Weighted Anderson clusters for a spin-(½, ½, 1, 1) Heisenberg strip with four sites and one octagon per cell

Each cell n ∈ ℤ has spins aₙ, bₙ, cₙ and dₙ of lengths ½, ½, 1 and 1 (ħ = 1), and

H = Σₙ [aₙ·bₙ + aₙ·dₙ + cₙ·bₙ₊₁ + bₙ·aₙ₊₁ + dₙ·cₙ₊₁].

Bound the ground-state energy per cell, e, by sharing each coupling among its copies in a finite cluster, equally and then optimally.

Gaps and percentage ranges come from the printed, rounded bounds, and the ranges are rounded outwards (lower ends down, upper ends up).

If the translates of K add up to H, then e is at least K's lowest level. All bounds are verified and rounded outwards. On the consecutive sites a₁, b₁, c₁, d₁, a₂, b₂, c₂ (written a₁…c₂), equal shares give

K = (1/2) (a₁·b₁ + a₂·b₂) + a₁·d₁ + c₁·b₂ + b₁·a₂ + d₁·c₂.

The lowest sectors of K begin at −4.283 for total spin 0 (13 multiplets), −4.31403 for 1 (30), −3.323 for 2 (29) and −1.783 for 3 (17). So e ≥ −4.315.

On a₁…d₂, equal shares give

K = (1/2) (a₁·b₁ + a₂·b₂ + a₁·d₁ + a₂·d₂) + c₁·b₂ + b₁·a₂ + d₁·c₂.

The lowest sectors of K begin at −4.2652 for total spin 0 (30 multiplets), −4.221 for 1 (72), −4.013 for 2 (76) and −2.826 for 3 (52). So e ≥ −4.266.

The lowest multiplet has ⟨a₁·b₁⟩ = −0.47 and ⟨a₂·b₂⟩ = −0.16; ⟨a₁·d₁⟩ = −0.44 and ⟨a₂·d₂⟩ = −0.75. To first order, moving part of a positive coupling to a copy with a higher mean raises the level. Optimizing and rounding gives

K = a₂·b₂ + 0.5 a₁·d₁ + 0.5 a₂·d₂ + c₁·b₂ + b₁·a₂ + d₁·c₂.

The lowest sectors of K begin at −4.1904 for total spin 0, −4.1904 for 1, −4.093 for 2 and −3.138 for 3. So e ≥ −4.191. This cluster's −4.189 in the table below uses the shares before rounding.

Matrix-product states of bond dimension χ give e ≤ −2.896 (χ = 2), −3.284 (χ = 4), −3.539 (χ = 8), −3.601 (χ = 16), −3.623 (χ = 32) and −3.627 (χ = 48). For 9 of the 16 clusters tried, picked by their results, the table has the lower bound with equal shares, that level's total spin, and the bound with optimized shares. A gap is the distance to −3.627 as a fraction of |e| ≈ 3.627.

cluster | spins | states | equal shares | total spin | gap | optimized | gap | time
a₁…c₂ | 7 | 432 | −4.315 | 1 | 19% | −4.313 | 19% | 0.03 s
a₁…d₂ | 8 | 1296 | −4.266 | 0 | 18% | −4.189 | 15% | 0.06 s
b₁…a₃ | 8 | 1296 | −4.344 | 0 | 20% | −4.344 | 20% | 0.02 s
c₁…b₃ | 8 | 1296 | −4.266 | 0 | 18% | −4.189 | 15% | 0.06 s
d₁…c₃ | 8 | 1296 | −4.232 | 0 | 17% | −4.232 | 17% | 0.02 s
a₁…a₃ | 9 | 2592 | −4.171 | ½ | 15% | −3.980 | 9.7% | 0.1 s
c₁…c₃ | 9 | 3888 | −4.024 | 1 | 11% | −3.912 | 7.9% | 0.1 s
b₁…c₃ | 10 | 7776 | −3.989 | ½ | 10% | −3.889 | 7.2% | 0.2 s
a₁…c₃ | 11 | 15552 | −3.940 | 1 | 8.6% | −3.861 | 6.5% | 0.5 s

So −3.861 ≤ e ≤ −3.627. The lower bound comes from the row a₁…c₃, whose shares are listed below. Optimized, c₁…c₃ already beats the −3.940 of eleven spins with equal shares. On a₁…a₃ optimizing gains 0.191. With the rest kept equal, reweighting aₙ·bₙ alone recovers 66% of the unrounded gain; aₙ·dₙ alone, 60%; bₙ·aₙ₊₁ alone, 0.2% (separate gains need not add up).

On a₁…c₃, the rounded shares below, listed from left to right, prove e ≥ −3.861. At the optimum, some state of the lowest level gives all copies of a term one mean. The means are uncertified.

term | copies' means at equal shares | new shares | common mean at the optimum | trial state
aₙ·bₙ | −0.22, −0.15, −0.27 | 0.14, 0.67, 0.19 | −0.229 | −0.267
aₙ·dₙ | −0.88, −0.57 | 0.29, 0.71 | −0.776 | −0.754
cₙ·bₙ₊₁ | −0.84, −0.87 | 0.53, 0.47 | −0.801 | −0.754
bₙ·aₙ₊₁ | −0.55, −0.38 | 0.46, 0.54 | −0.384 | −0.255
dₙ·cₙ₊₁ | −1.54, −1.85 | 0.68, 0.32 | −1.670 | −1.599

The classical energy is −2.5, so fluctuations deepen it by 45.0 to 54.5%. Linear spin-wave theory gives −3.5212, above [−3.861, −3.627].

With coupling J on dₙ·cₙ₊₁, the cluster a₁…d₂ has these rounded best shares. The upper bounds use χ ≤ 16.

J | equal-share bound | shares of aₙ·bₙ | aₙ·dₙ | e ≥ | e ≤
0.25 | −2.902 | 0, 1 | 0.25, 0.75 | −2.841 | −2.513
0.5 | −3.334 | 0, 1 | 0.3, 0.7 | −3.280 | −2.848
1.5 | −5.234 | 0.1, 0.9 | 0.7, 0.3 | −5.125 | −4.434
2 | −6.217 | 0.25, 0.75 | 0.75, 0.25 | −6.081 | −5.320